Temple and Schur bounds for Mn₃Cu₂ as a trigonal bipyramid without equatorial bonds

Sites 1, 2, 3 are Mn²⁺ (s = 5/2); sites 4, 5 are Cu²⁺ (s = 1/2). H = Σ J Sᵢ·Sⱼ over 6 bonds (model values, cm⁻¹):
J = 12 on 2–4
J = 10 on 1–4, 1–5, 3–4, 3–5
J = 8 on 2–5
Bound E(S), the lowest energy of total spin S, and find the ground state's spin.

Bounds are rounded outwards (lower ones down, upper ones up), and the squared elements w and the terms of Schur's sum are rounded up. Errors and differences come from the printed numbers.

With S(…) summing spins, H is H₀ = 10 S(1,2,3)·S(4,5) plus V = 2 S₂·S₄ − 2 S₂·S₅. If S(1,3), S(1,2,3) and S(4,5) have spins a, b and c, H₀ has Kambe's levels ε = −5 b(b+1) − 5 c(c+1) + 5 S(S+1). Piece by piece,
  2 S₂·S₄ ≥ −2×(1/2)×(5/2 + 1) = −3.5
  −2 S₂·S₅ ≥ −2×(5/2)×(1/2) = −2.5
So V ≥ −3.5 − 2.5 = −6.

By Weyl, a sector's nth level is at least its nth ε − 6; ρ is this bound for n = 2. Its first Kambe state has ⟨H⟩ = η ≥ E, where each bond of V adds J × projection factors × the dot product of the groups it joins. V's squared elements w to other states follow from 6j symbols, and only nonzero ones are listed. Temple gives E ≥ η − Σw/(ρ − η) if η < ρ. The Schur complement gives E ≥ L if L < ρ and Σ w/(ε − 6 − L) ≤ η − L.

S = 13/2, 8 multiplets: (a, b, c) = (5, 15/2, 1) at ε = −85, (4, 13/2, 1) at −10, (5, 13/2, 1) at −10, (4, 13/2, 0) at 0, …
  η = −85 + 2×(1/3)×(1/2)×(−17/2) − 2×(1/3)×(1/2)×(−17/2) = −85, and ρ = −16.
  To (5, 13/2, 0) at 0: w = (2 + 2)²×10/21 < 7.6191
  Temple: E ≥ −85 − 7.6191/69 ≥ −85.1105.
  Schur: L = −85.0964 works, as 7.6191/79.0964 ≤ 0.096327 ≤ 0.0964.

S = 11/2, 12 multiplets: (a, b, c) = (4, 13/2, 1) at ε = −75, (5, 13/2, 1) at −75, (3, 11/2, 1) at −10, (4, 11/2, 1) at −10, …
  η = −75 + 2×(5/13)×(1/2)×(−15/2) − 2×(5/13)×(1/2)×(−15/2) = −75. The lowest ε is degenerate, so Weyl's E ≥ −81 stands.

Diagonalization certifies −85.089849 ≤ E(13/2) ≤ −85.089848. Errors from that upper end, relative to η − E ≈ −85 + 85.089848 = 0.089848, with Schur and Ritz keeping the lowest Kambe states exactly:
  Weyl: ≥ −91 (6578%)
  Temple: ≥ −85.1105 (23%)
  1 state: ≥ −85.0964 (7.3%), ≤ −85 (100%)
  3 states: ≥ −85.0966 (7.5%), ≤ −85.0000 (100%)
  5 states: ≥ −85.089853 (<0.01%), ≤ −85.089759 (0.099%)
Schur's bound holds at every size, but need not rise with it.
Second-order perturbation theory, −85 − 7.6191/85 ≈ −85.08964, is too high by 0.23% of η − E.

For other spins Weyl gives E(9/2) ≥ −71 from (3, 11/2, 1), E(7/2) ≥ −61 from (2, 9/2, 1), E(5/2) ≥ −51 from (1, 7/2, 1), and no less for the rest. So S = 13/2 is lowest, by between −81 + 85.089848 = 4.089848 and −75 + 85.089849 = 10.089849 cm⁻¹.